An electron outside a charged metal sphere

The sphere has radius a = 7 and charge 1, and the electron has ℓ = 2. At height z, with the centrifugal term included, v = 0.25/z − 0.25/(z + 14) − 6.5/(z + 7)² + 1/(z + 7). In atomic units H = −½ d²/dz² + V on the continuum z > 0, with a hard wall at 0 and V = −v. Enclose E, the second level.

Bounds are rounded outwards (lower ones down, upper ones up). Gaps come from the printed numbers.

Near 0, v ≈ 0.25/z − 3/392, and far out v ≈ 1/(z + 7) − 3/(z + 7)² + 171.5/(z + 7)⁴.

Some values, each from the unrounded v:
z | z·v | V
0.6 | 0.251 | −0.419
2 | 0.280 | −0.140
5 | 0.375 | −0.0750
9 | 0.486 | −0.0540
10 | 0.509 | −0.0509
20 | 0.665 | −0.0333
30 | 0.748 | −0.0249
50 | 0.832 | −0.0166
90 | 0.899 | −0.00999

Temple's E ≥ ⟨H⟩ − variance/(ρ − ⟨H⟩) needs a floor ρ under all but two levels. Counting nodes in a staircase below V gives ρ = −0.0183.

Lehmann's and Ritz's bounds from z (1 + (α − 0.25)z)exp(−αz), with a geometric sequence of α chosen afresh in each row. The moments (uncertified) are Ritz's, and the variance is that of the mixture with the highest Temple bound. Gaps are relative to the binding at the best upper bound.
functions | first α | ratio | ⟨z⟩ | ⟨v⟩ | variance | lower | upper | gap/binding | seconds, given the α
2 | 0.2 | 1.5 | 18.6 | 0.0425 | 7.7e-8 | −0.0278904 | −0.0278822 | 2.9e-4 | 0.02
3 | 0.2 | 1.5 | 18.6 | 0.0424 | 4.8e-8 | −0.0278875 | −0.0278824 | 1.8e-4 | 0.02
4 | 0.2 | 1.5 | 18.6 | 0.0424 | 2.3e-8 | −0.0278845 | −0.0278825 | 7.2e-5 | 0.03
6 | 0.2 | 1.2 | 18.6 | 0.0423 | 5.0e-9 | −0.02788308 | −0.02788290 | 6.5e-6 | 0.04
9 | 0.1 | 1.3 | 18.6 | 0.0423 | 1.2e-10 | −0.0278830160 | −0.0278830064 | 3.4e-7 | 0.05

So −0.0278830160 ≤ E ≤ −0.0278830064. Half of the variance comes from z < 0.95 with two functions, and from z < 35 with 9. The state is bound by about 759 meV, 0.98 nm above the wall on average.

Some low levels:
level | lower | upper
1 | −0.054396 | −0.054395
2 | −0.027884 | −0.027883
3 | −0.017805 | −0.017804
4 | −0.012476 | −0.012474